Delsarte–Yudin bounds for 50 particles on the sphere S⁶ with the soft-core repulsion 1/(1 + r⁶)

N = 50 classical particles lie on the unit sphere in ℝ⁷, and r is the chord between two. The energy E sums 1/(1 + r⁶) over all 1225 pairs, and E₀ is its minimum. Particles may coincide.

Bounds are rounded outwards (lower ones down, upper ones up). Gaps and the slack on the trial come from the printed bounds, and shares of the slack are rounded so that they add up.

Write 1/(1 + r⁶) as f(t), with t = x·y = 1 − r²/2. The zonal polynomials of S⁶ are P₁ = t, P₂ = (7t² − 1)/6, P₃ = (3t³ − t)/2, P₄ = (33t⁴ − 18t² + 1)/16, P₅ = (143t⁵ − 110t³ + 15t)/48, … By the addition theorem, each structure factor S_k = 1 + (1/25) Σ_pairs P_k(t) is a sum of squares. For h = Σ c_k P_k,
E = 1250 c₀ − 25 h(1) + Σ_pairs (f − h) + 25 Σ_(k≥1) c_k S_k,
so E₀ ≥ 1250 c₀ − 25 h(1) if h ≤ f and c₁, c₂, … ≥ 0. Numerically f = 0.197 + 0.480 P₁ + 0.521 P₂ + 0.247 P₃ − 0.100 P₄ − 0.267 P₅ − 0.206 P₆ + … The negative P₄ term rules out h = f.

Linear programs find h, and interval arithmetic proves h ≤ f. The dual optimum (uncertified) gives a particle w partners at each contact point t, and its first negative S_k shows the least degree worth trying next.
degree | t (w) with w ≥ 0.01 | f(t) | lower bound | next S_k ≤ −0.002 (k ≤ 14) | seconds
1 | −0.02 (49) | 0.105 | 128.9 | S₂ = −7.1 | 0.03
2 | −1 (5.6), 0.107 (43.4) | 0.015, 0.149 | 164.0 | S₃ = −6.9 | 0.03
3 | −0.792 (6.3), 0.046 (40.6), 1 (2.1) | 0.021, 0.126, 1 | 183.92 | – | 0.04

The best of 300 descents puts the particles on 20 sites, to within r = 0.02: 4 sites holding 4, 2 sites holding 3 and 14 sites holding 2. Between sites t runs from −0.999 to 0.242. Its S_k start 0.0020, 0.064, 0.062, 5.3, 2.7, 3.1. Its verified energy gives 183.92 ≤ E₀ ≤ 187.77. Random positions average 241.47, so the correlation energy (the amount that the upper bound saves) is 53.70. Relative to the correlation energy, the gap is 110% at degree 1, 44% at 2 and 7.2% at 3.

A short certificate is exactly
h = 0.1669 + 0.371 P₁ + 0.338 P₂ + 0.124 P₃,
with h ≤ f proved on 15 subintervals. It has h(1) = 0.9999 against f(1) = 1, so E₀ ≥ 183.62. Its slack on the trial is 4.15. From unrounded values, the S_k supply 18.1% of that, including S₂ (13.0%) and S₃ (4.6%). The table shares out the rest, assigning the trial's pairs to the nearest local minimum of f − h.
t | P₁, P₂, P₃ | f | h | pairs | share of slack
−0.795 | −0.795, 0.571, −0.356 | 0.0212 | 0.0207 | 212 | 15.9%
0.048 | 0.048, −0.164, −0.024 | 0.1265 | 0.1263 | 969 | 65.9%
1 | 1, 1, 1 | 1.0000 | 0.9999 | 44 | 0.1%

The same h gives E₀ ≥ 0.08345N² − 0.49995N for every N.
N | lower | trial's sites × occupancy | upper
48 | 168.27 | 1×4 + 3×3 + 17×2 + 1×1 | 173.10
49 | 175.86 | 2×4 + 5×3 + 13×2 | 180.09
50 | 183.62 | 4×4 + 2×3 + 14×2 | 187.77
51 | 191.55 | 3×3 + 21×2 | 197.66
52 | 199.65 | 6×3 + 17×2 | 205.99

Must particles come close? If all pairs have r ≥ r₀, h ≤ f is only needed there, and degree 14 gives E ≥ 184.36 for r₀ = 0.1, E ≥ 185.69 for r₀ = 0.2 and E ≥ 187.92 for r₀ = 0.3. The last exceeds the upper bound, so every ground state has a pair with r < 0.3.